A band-filling lower bound for the Hubbard model on the Shastry–Sutherland lattice at n = 3/2

Spin-½ electrons move on an infinite two-dimensional lattice with sites A, B, C and D in each cell. Each cell's bonds, with the far end's cell offset in brackets, are of two types:
  α (sides): A–B, A–C, B–D, C–D, B–A(1,0), D–C(1,0), C–A(0,1), D–B(0,1), with t = 1
  β (dimers): A–D, B–C(1,−1), with t = 1.4
Each site has five bonds.

  H = −Σ_bonds t T_ij + Σ_sites U d_i,

with T_ij = Σ_σ (c†_iσ c_jσ + h.c.), n_i = n_i↑ + n_i↓ and d_i = n_i↑ n_i↓. Here U = 6. There are n = 3/2 electrons per site, or 6 per cell, and e is the ground-state energy per site. How well does Pauli's principle for the Hubbard operators bound e?

Bounds are rounded outwards (lower ones down, upper ones up). Gaps and percentages come from the printed numbers.

All sites are equivalent, so a ground state averaged over lattice symmetries and spin rotations has ⟨n_iσ⟩ = 3/4. Split c_σ into ξ_σ = c_σ(1 − n_−σ) and η_σ = c_σ n_−σ. Their mean anticommutators are 1/4 and 3/4, with no cross term. On a site Σ_σ η†η = 2d and ξ†η = 0, so for any μ and λ, H − μN is a quadratic form in (ξ, η). Each level ε of the hopping matrix gives it the block [[ε − μ, ε − λ], [ε − λ, ε − μ + 3]]. Since 0 ≤ A†A ≤ {A, A†} for any sum A of these operators, the matching block of occupations lies between 0 and diag(1/4, 3/4). Its least energy f is the sum of the negative eigenvalues of that diagonal matrix times the form's block. They solve E² − τE + D = 0, with τ the product's trace and D its determinant. With both spins,
  e ≥ 1.5μ + 2 avg f(ε),
where avg is the mean over the levels.

At wave vector k the levels solve ε⁴ − (11.92 + 4 cos k₁ + 4 cos k₂)ε² + (11.2 + 11.2 cos k₁ + 11.2 cos k₂ + 5.6 cos(k₁ + k₂) + 5.6 cos(k₁ − k₂))ε + 7.8416 − 7.84 cos k₁ − 7.84 cos k₂ + 2 cos 2k₁ − 11.84 cos(k₁ + k₂) − 11.84 cos(k₁ − k₂) + 2 cos 2k₂ = 0. Let w sum the products of t over the walks of j steps from A to each site. By j:
    1: 1.4 on D; 1 on B(−1,0), C(0,−1), B, C. Σw² = 5.96.
    2: 5.96 on A; 2 on D(−1,−1), D(−1,0), D(0,−1), D; 1.4 on B(−1,0), B(−1,1), C(0,−1), B, C, B(0,1), C(1,−1), C(1,0); 1 on A(−1,0), A(0,−1), A(0,1), A(1,0). Σw² = 71.2016.
    3: 13.944 on D; 12.92 on 4 sites; 8.4 on A; 5.6 on D(−1,0), D(0,−1); 4.96 on 4 sites; 4.2 on 4 sites; 3 on 4 sites; 2.8 on 5 sites; 1.4 on 4 sites; 1 on 4 sites. Σw² ≈ 1251.4.
    4: 71.2016 on A; 47.52 on D; 39.68 on D(−1,0), D(0,−1); 39.088 on 4 sites; 35.76 on D(−1,−1); 30.688 on 4 sites; 27.76 on 4 sites; 11.84 on D(0,1), D(1,0); 11.2 on 4 sites; 9.92 on 4 sites; 8.4 on 4 sites; 7.92 on D(−1,1), D(1,−1); 5.6 on 4 sites; 4 on 4 sites; 3.92 on D(1,1); 2.8 on 8 sites; 1 on 4 sites. Σw² ≈ 26572.
The moment M_j = avg ε^j is (−1)^j w at the start, and M_2j = Σw². These and longer walks give M_1 = 0, M_2 = 5.96, M_3 = −8.4, M_4 = 71.2016, M_5 = −222.88, M_6 ≈ 1251.4, M_7 ≈ −5240.4 and M_8 ≈ 26572. Numbers marked ≈ are rounded from exact fractions, which the later steps use.

A site's |t| add up to 5.4, so x = ε/5.4 lies in [−1, 1], and any polynomial p(x) ≤ f there gives a bound. It suffices that p ≤ 0, p ≤ τ and p² − τp + D ≥ 0, which exact root isolation confirms. The mean of x^j is M_j/5.4^j, shown rounded where it is long.
  μ = 4, λ = 2.2: τ = ε − 1.75, D = −0.1125ε − 0.1575, p = −2.4x² + 4.056x − 1.939, and 6 + 2(−1.939 − 2.4 × 149/729) gives e ≥ 1.1409.
  μ = 4.7, λ = 2.6: τ = ε − 2.45, D = −0.225ε + 0.230625, p = −2.22x⁴ − 3.107x³ − 1.01x² + 5.454x − 2.451, and 7.05 + 2(−2.451 − 1.01 × 149/729 − 3.107 × (−0.053346) − 2.22 × 0.083736) gives e ≥ 1.6948.
  μ = 5, λ = 2.5: τ = ε − 2.75, D = −0.375ε + 0.703125, p = −3.25x⁶ − 7.179x⁵ − 4.851x⁴ − 0.593x³ + 0.366x² + 5.453x − 2.762, and 7.5 + 2(−2.762 + 0.366 × 149/729 − 0.593 × (−0.053346) − 4.851 × 0.083736 − 7.179 × (−0.048540) − 3.25 × 0.050471) gives e ≥ 1.7453.
For the last, with each entry rounded from its exact value:
ε | τ | D | roots | f | p
−5.4 | −8.150 | 2.728 | −7.800, −0.350 | −8.150 | −8.178
−4.05 | −6.800 | 2.222 | −6.456, −0.344 | −6.800 | −6.805
−2.7 | −5.450 | 1.716 | −5.115, −0.335 | −5.450 | −5.453
−1.35 | −4.100 | 1.209 | −3.780, −0.320 | −4.100 | −4.106
0 | −2.750 | 0.703 | −2.465, −0.285 | −2.750 | −2.762
1.35 | −1.400 | 0.197 | −1.241, −0.159 | −1.400 | −1.412
2.7 | −0.050 | −0.309 | −0.582, 0.532 | −0.582 | −0.596
4.05 | 1.300 | −0.816 | −0.463, 1.763 | −0.463 | −2.533
5.4 | 2.650 | −1.322 | −0.429, 3.079 | −0.429 | −12.816

Upper bounds come from trial states. Uncorrelated sites, filled at random so as to minimize just the on-site terms, have energy 3. A Hartree–Fock state (local spins up to 0.25, a net spin of 0.25 per site) gives e ≤ 1.9515. Separate strips holding 13/15 of the bonds, in matrix-product states of bond dimension 50, give e ≤ 2.0114. A gap is the distance from a lower bound to 1.9515, relative to the energy 3 − 1.9515 = 1.0485 gained over the uncorrelated sites.

Higher degrees use longer walks:
highest degree allowed | μ | λ | lower bound | gap | seconds
2 | 4 | 2.2 | 1.1409 | 77% | 0.3
4 | 4.7 | 2.6 | 1.6948 | 24% | 0.2
6 | 5 | 2.5 | 1.7453 | 20% | 0.2
8 | 4.98 | 2.49 | 1.7516 | 19% | 0.2
12 | 4.89 | 2.44 | 1.7707 | 17% | 0.3
16 | 4.87 | 2.37 | 1.7810 | 16% | 0.6
24 | 4.83 | 2.35 | 1.7844 | 16% | 1

Bounding the two parts of H separately gives −1.2854 for the free band (at degree 24) and 3 for the on-site term, or 1.7146 together, a gap of 23%. The table's last row closes 29% of that. With λ = μ, so that no multiple of ξ†η = 0 is added to H − μ Σ c†c, degree 24 gives 0.5166 in place of 1.7844.

Anderson's bound instead spreads one cell of H − μN over equivalent terms of an operator h on the sites A00 B00 C00 D00 B01 C10, numbered from 1, and takes its lowest level over all particle numbers. Sites are named by position, so B10 is site B of cell (1,0). The best weights, at μ = 7.76, round to
  h = −2.95(T_12 + T_13)/2 − 3.5(T_24 + T_34)/2 − 1.55(T_45 + T_46)/2 − 2.34 T_14 − 0.46 T_56 + 2.32 d_1 + 13.15(d_2 + d_3)/2 + 8.53 d_4 − 4.32 n_1 − 14.76(n_2 + n_3)/2 − 11.04 n_4 − 0.92(n_5 + n_6)/2.
With 0, 1, 2, … electrons the lowest levels are about 0.00, −13.38, −24.24, −30.96, −35.19, −37.60, −39.23, −39.663, −39.663, −39.663, −39.662, −39.27, −38.08. The proved minimum gives e ≥ [−39.6627 + 7.76 × 6]/4 ≥ 1.7243. A separate certificate, not shown, has less rounded coefficients, and its own minimum over all particle numbers gives 1.7245.
Below, U varies, and new upper bounds are from mean-field states.
U | separate parts | degree 24 | cluster | upper bound
1.5 | −0.5354 | −0.4852 | −0.5996 | −0.4328
3 | 0.2146 | 0.2772 | 0.1871 | 0.4074
6 | 1.7146 | 1.7844 | 1.7245 | 1.9515
12 | 4.7146 | 4.7894 | 4.7519 | 4.9515
24 | 10.7146 | 10.7926 | 10.7681 | 10.9515
The cluster never beats the degree-24 bound here.

Result: 1.7844 ≤ e ≤ 1.9515, a gap of 16%. The lower bound comes from band filling at degree 24, by a separate certificate that is not shown.